Closed-form bounds for a benzenoid C₃₃H₁₉ radical of eight rings in the Hubbard model

The molecule is C₃₃H₁₉, with the SMILES [CH]1C=Cc2cccc3c2c1cc1c3c2ccccc2c2c3ccccc3c3ccccc3c12. Its 33 carbons, numbered in that order, have one π orbital each, and the 40 bonds are 1–2–…–33, 1–10, 4–9, 8–13, 12–33, 14–19, 20–33, 21–26 and 27–32. The Hamiltonian is H = −t Σ hᵢⱼ + U Σ nᵢ↑nᵢ↓, where hᵢⱼ = Σσ (c†ᵢσ cⱼσ + h.c.) hops along a bond. Here t = 1 and U = 3, so energies are in units of t.

We bracket E₀, the lowest energy of this finite lattice model with 33 π electrons, from the bond graph and its spectrum. Working figures are rounded, while bounds come from interval arithmetic.

Bounds are rounded outwards (lower ones down, upper ones up), and working figures to the nearest. Gaps and percentages come from the printed bounds.

The graph is bipartite, with the 17 atoms 1, 3, 5, 7, 9, 11, 13, 15, 17, 19, 21, 23, 25, 27, 29, 31 and 33 on one sublattice and 16 on the other, so by Lieb's theorem the ground state has spin 1/2. Its adjacency matrix A has one zero eigenvalue, and the others are ±x, where y = x² solves y¹⁶ − 40y¹⁵ + 719y¹⁴ − … + 8834 = 0. So x = 2.6562, 2.4327, 2.1954, 1.9879, 1.8153, 1.7427, 1.5997, 1.3129, 1.2656, 1.2352, 1 (three times), 0.8396, 0.7308 and 0.5229. Dropping the repulsion gives E₀ ≥ −2Σx ≥ −46.674.

Langer and Mattis's bound splits H − 24.75 by spin, into two copies of Tσ + 0.75Σsᵢ(nᵢσ − ½), where Tσ is one spin's hopping and sᵢ = 2nᵢ,−σ − 1 = ±1 is conserved. With s the diagonal matrix of those signs, each is at least −½tr√(A² + 0.5625 − 0.75(As + sA)). Changing sign on one sublattice reverses only the last term, so by concavity it can be dropped:
E₀ ≥ 24.75 − tr√(A² + 0.5625) ≈ 24.75 − 2(2.7601 + 2.5457 + 2.3200 + 2.1247 + 1.9641 + 1.8972 + 1.7668 + 1.5120 + 1.4711 + 1.4451 + 3×1.2500 + 1.1258 + 1.0472 + 0.9143) − 0.75 = −29.2882, and the certified bound is E₀ ≥ −29.289.

Counting closed walks avoids the eigenvalues. From tr A² = 80, Jensen's inequality gives E₀ ≥ 24.75 − 33√(80/33 + 0.5625) ≥ −32.282. The graph has 40 bonds, 61 two-bond paths, 97 three-bond paths, 14 three-armed stars and eight 6-cycles, so tr A⁴ = 2×40 + 4×61 = 324 and tr A⁶ = 2×40 + 12×61 + 6×97 + 12×14 + 12×8 = 1658. The Gauss rule with these moments of y = x² has nodes at the roots of 2146y² − 14397y + 13832, 1.162 and 5.547, with weights 23.500 and 9.500. It can only overestimate √(y + 0.5625), whose fourth derivative is negative, so E₀ ≥ −29.592, which recovers 90% of the 2.993 that Jensen lost.

For upper bounds, let the two spins fill the negative levels of −A with opposite staggered potentials ±Δ. At Δ = 0.8, with ω = √(x² + Δ²), each eigenvalue ±x contributes −x²/ω to the hopping energy and Δ/ω to the total staggered moment.

x | eigenvalues | ω | x²/ω | Δ/ω
2.6562 | 2 | 2.7741 | 2.5433 | 0.2884
2.4327 | 2 | 2.5609 | 2.3109 | 0.3124
2.1954 | 2 | 2.3366 | 2.0627 | 0.3424
1.9879 | 2 | 2.1428 | 1.8442 | 0.3733
1.8153 | 2 | 1.9838 | 1.6611 | 0.4033
1.7427 | 2 | 1.9176 | 1.5838 | 0.4172
1.5997 | 2 | 1.7886 | 1.4308 | 0.4473
1.3129 | 2 | 1.5374 | 1.1212 | 0.5204
1.2656 | 2 | 1.4972 | 1.0698 | 0.5343
1.2352 | 2 | 1.4716 | 1.0368 | 0.5436
1.0000 | 6 | 1.2806 | 0.7809 | 0.6247
0.8396 | 2 | 1.1597 | 0.6079 | 0.6898
0.7308 | 2 | 1.0835 | 0.4929 | 0.7383
0.5229 | 2 | 0.9557 | 0.2861 | 0.8371
0.0000 | 1 | 0.8000 | 0.0000 | 1.0000

The hopping energy is −40.7884, and the moment per atom is m = 0.53466. Each atom's double occupancy is (1 − mᵢ²)/4, and uneven moments only lower the total, so this spin-density wave's repulsion is at most 24.75(1 − m²) ≈ 17.6749, and E₀ ≤ −23.113. A self-consistent unrestricted determinant reaches −23.164, with |n↑ − n↓| = 0.62 (11), 0.60 (1, 3, 5), 0.59 (7), 0.58 (15, 18, 22, 25, 28, 31), 0.57 (2), 0.56 (6, 16, 17, 23, 24, 29, 30), 0.50 (13), 0.49 (20, 33), 0.47 (8, 12, 14, 19, 21, 26, 27, 32) and 0.46 (4, 9, 10) on the atoms in brackets.

A product of singlets puts the six-electron ground state on the hexagons {1, 2, 3, 4, 9, 10}, {12, 13, 14, 19, 20, 33}, {21, 22, 23, 24, 25, 26} and {27, 28, 29, 30, 31, 32} (at most −4.4333 each) and the two-electron one on 5–6, 7–8, 15–16 and 17–18 (1.5 − √6.25 = −1.0000 each), and leaves one electron on atom 11. The other 12 bonds average to zero, so E₀ ≤ −21.733.

With the unrestricted determinant, −29.289 ≤ E₀ ≤ −23.164, a gap of 26% of that state's binding energy from separate atoms. Redoing the closed-form constructions at other U gives:

U | E₀ ≥ | ≤ spin-density wave | ≤ product of singlets | gap to the best of these
0.5 | −42.882 | −42.552 | −36.163 | 0.78%
1 | −39.492 | −38.431 | −32.650 | 2.8%
2 | −33.797 | −30.243 | −26.581 | 12%
4 | −25.685 | −18.320 | −17.988 | 40%
8 | −16.726 | −9.759 | −10.080 | 66%
16 | −9.451 | −4.968 | −5.226 | 81%